A stack of four layers of electrons

Fermions with the Coulomb interaction fill parallel planes, each with density 1/(πr_s²) and a neutralizing background in that plane, with no tunnelling. In Hartree units, we bound the ground-state energy per particle, ε, for d = 1.5, 4 and 10.

Layer | Height z | Charge | r_s | Flavours | Principal masses
1 | 0 | −1 | 5 | 2 | 2
2 | d | −1 | 4 | 2 | 1
3 | 3d | −1 | 3 | 4 | 1, 2
4 | 4d | −1 | 6 | 4 | 0.5, 1

Bounds on ε are rounded outwards (lower ones down, upper ones up). Gaps and the trial's gain come from the printed numbers.

A layer with ν flavours has kinetic energy at least t = 1/(ν m r_s²), and its Fermi sea has the exchange energy −8/(3π√ν r_s), with m the masses' geometric mean and exchange reduced by the ellipse. From above, each layer is independently a sea, a polarized sea or a crystal (a polarized determinant of Gaussians on a triangular lattice). Let x be its share of the particles.

Layer | Share x | t | Exchange | Best state | Kinetic | Potential
1 | 144/869 | 0.01000 | −0.120 | crystal | 0.0346 | −0.1948
2 | 225/869 | 0.03125 | −0.150 | crystal | 0.0787 | −0.2292
3 | 400/869 | 0.01964 | −0.140 | polarized | 0.0786 | −0.2808
4 | 100/869 | 0.00982 | −0.0702 | polarized | 0.0393 | −0.1404
So Σxt = 0.01992 and ε ≤ −0.170.

From below (Onsager, Lieb–Narnhofer), smear each charge of layer i, and its background, over a ball of radius Rᵢ, and let zᵢⱼ be the layers' distances. By Newton's theorem that can only lower repulsion. The smeared energy is positive, once the self-energies 3x/(5R) are added. A sheet's potential is −2πn|z|, so unsmearing the backgrounds costs xᵢ⟨|zᵢⱼ + h − h′| − zᵢⱼ⟩/r_s,j² for each ordered pair of layers, h and h′ being heights in their balls. Within a layer that's 18xR/(35r_s²). For hollow shells 3/5 and 18/35 become 1/2 and 2/3.

d = 1.5 | 1 | 2 | 3 | 4
R | 3.5 | 3.1 | 2.8 | 3.1
R/r_s | 0.70 | 0.78 | 0.93 | 0.52
self-energy | 0.02841 | 0.05011 | 0.09864 | 0.02227
own background | 0.01193 | 0.02580 | 0.07365 | 0.00510
The overlap 1–2 (3.5 + 3.1 > 1.5) costs 0.01229, 3–4 (2.8 + 3.1 > 1.5) costs 0.01164, 2–3 (3.1 + 2.8 > 3) costs 0.00408, 1–3 (3.5 + 2.8 > 4.5) costs 0.00022 and 2–4 (3.1 + 3.1 > 4.5) costs 0.00007. The remaining overlap 1–4 costs less than 0.00001. So ε ≥ 0.01992 − 0.19943 − 0.11648 − 0.02831, which certifies −0.325.

d = 4 | 1 | 2 | 3 | 4
R | 4.4 | 4 | 3.2 | 4.5
R/r_s | 0.88 | 1.0 | 1.1 | 0.75
self-energy | 0.02260 | 0.03884 | 0.08631 | 0.01534
own background | 0.01500 | 0.03329 | 0.08417 | 0.00740
The overlap 1–2 (4.4 + 4 > 4) costs 0.00280 and 3–4 (3.2 + 4.5 > 4) costs 0.00222. So ε ≥ 0.01992 − 0.16309 − 0.13986 − 0.00502, which certifies −0.289.

d = 10 | 1 | 2 | 3 | 4
R | 5.4 | 4.3 | 3.2 | 6.5
R/r_s | 1.1 | 1.1 | 1.1 | 1.1
self-energy | 0.01841 | 0.03613 | 0.08631 | 0.01062
own background | 0.01841 | 0.03579 | 0.08417 | 0.01069
No two layers' balls overlap. So ε ≥ 0.01992 − 0.15147 − 0.14906, which certifies −0.281.

ε ≥ | d = 1.5 | d = 4 | d = 10
equal shells | −0.341 (R = 2.4) | −0.305 (R = 2.9) | −0.301 (R = 3.1)
unequal shells | −0.340 | −0.301 | −0.293
unequal balls | −0.325 | −0.289 | −0.281
best gap/0.190, the trial's gain over Σxt | 82% | 63% | 58%